Lower bounds from spin-reflection positivity for a C₁₂H₈ hydrocarbon with two squares and one hexagon in the Hubbard model

The molecule is C₁₂H₈, with the SMILES C=C1C=CC(=C)C2=C1C1=C2C=C1. Its 12 carbons, numbered in that order, have one π orbital each, and the 14 bonds are 1–2–3–4–5–6, 7–8–9–10–11–12, 2–8, 5–7, 7–10 and 9–12. The Hamiltonian is H = −t Σ hᵢⱼ + U Σ nᵢ↑nᵢ↓, where hᵢⱼ = Σσ (c†ᵢσ cⱼσ + h.c.) hops along a bond. Here t = 1 and U = 2, so energies are in units of t.

E(M) is the lowest energy of this finite lattice model with 12 π electrons and Sᶻ = M, that is, with total spin at least M. We certify these energies and the spin gap.

Bounds are rounded outwards (lower ones down, upper ones up), unless marked ≈. Differences and percentages come from the printed numbers, and errors marked < are rounded up.

Atoms 1, 3, 5, 8, 10 and 12 form one sublattice, against six in the other, and we start from half the difference, M = 0. Exchange particles and holes for the down spins, with a sign on one sublattice. A state becomes a 924×924 matrix W, indexed by the occupations a of six up electrons and b of six down holes. H acts as L(W) = TW + WT + D∘W, where T is the spinless hopping, ∘ multiplies entries, and D(a, b) = 12 − 2a·b. The cross term is minus a Gram matrix.

Replacing a Hermitian W by |W| can't raise that term and changes no other, so some lowest state has W₀ ⪰ 0 (Lieb). If W ≻ 0 and L(W) ⪰ eW, then E(0) tr(W₀W) = tr(W₀L(W)) ≥ e tr(W₀W). This matrix form of Barta's bound needs only 924×924 factorizations for 853,776 amplitudes. The Hückel levels are ±2.618, ±1.879, ±1.532, ±1, ±0.382 and ±0.347. W = 1 has L(W) = 2T, so the lowest six give e ≈ 2×(−7.758) = −15.516. The best determinant found gives −9.73790 and a converged Lanczos vector −10.50676. Errors below are measured from the latter, as shares of the correlation energy between the two, 0.76886.

The matrix exp(−βT) is a projected spin-density-wave state, and multiplying its entries by exp(−gD), a Gutzwiller factor, keeps it positive. With tr W² = 1 and δ = 10⁻⁷ added to the diagonal, the largest e and the Rayleigh quotient bracket E(0) (a dash is below −100):

β | g = 0 | g = 0.05 | g = 0.1 | g = 0.2 | g = 0.3
0.3 | [−12.5, −6.8] | [−12.7, −6.4] | [−12.9, −6.0] | [−13.2, −5.1] | [−13.6, −4.4]
0.5 | [−11.6, −8.7] | [−11.8, −8.5] | [−12.0, −8.1] | [−12.4, −7.3] | [−12.7, −6.4]
0.7 | [−31, −9.52] | [−12.1, −9.4] | [−11.35, −9.2] | [−11.8, −8.6] | [−12.2, −7.8]
1.5 | [–, −9.87] | [−44, −10.12] | [−19.0, −10.26] | [−11.31, −10.21] | [−11.35, −9.77]
3 | [–, −9.68] | [−60, −10.03] | [−33, −10.26] | [−25, −10.40] | [−20.4, −10.13]
10 | [–, −9.51] | [–, −9.88] | [–, −10.13] | [–, −10.31] | [–, −10.09]

The best lower bound here, at β = 1.5 and g = 0.2, errs by 104%, and the best upper bound, at β = 3 and g = 0.2, by 14%. The latter state's own lower bound is worse than that of W = 1. Lanczos vectors grown from W = 1 needn't be positive, so δ is tuned for their lower bounds.

steps | least eigenvalue of W | δ | E(0) ≥ | error | E(0) ≤ | error
4 | −0.03 | 0.1 | −12.96 | 319% | −8.429 | 270%
8 | −0.01 | 0.03 | −11.23 | 94% | −10.176 | 43%
12 | −0.003 | 0.1 | −12.75 | 292% | −10.464 | 5.6%
16 | −0.001 | 0.01 | −11.97 | 190% | −10.5041 | 0.35%
24 | −3×10⁻⁵ | 3×10⁻⁴ | −10.62 | 15% | −10.50674 | 0.0026%
32 | 3×10⁻⁷ | 3×10⁻⁵ | −10.5147 | 1.0% | −10.50676 | <0.002%

After 85 Lanczos steps, W's eigenvalues begin 0.855, 0.304, 0.204, 0.183 and 0.135. With δ = 10⁻⁷ it proves −10.50679 ≤ E(0) ≤ −10.50676, in 9.3 s. Other sectors go the same way.

M | size of W | free electrons | E(M) ≥ | E(M) ≤ | E(M) − E(M − 1)
0 | 924 | −15.516 | −10.5068 | −10.5067 | –
1 | 792 | −14.822 | −10.1137 | −10.1135 | [0.3930, 0.3933]
2 | 495 | −14.058 | −9.6367 | −9.6366 | [0.4768, 0.4771]
3 | 220 | −12.058 | −8.3140 | −8.3139 | [1.3226, 1.3228]
4 | 66 | −8.994 | −6.1323 | −6.1322 | [2.1816, 2.1818]
5 | 12 | −5.236 | −3.6427 | −3.6426 | [2.4895, 2.4897]
6 | 1 | 0.000 | 0.0000 | 0.0000 | [3.6426, 3.6427]

So the ground state is a singlet, and the lowest state of higher spin is 0.3930 to 0.3933 above it, against 0.694 for free electrons.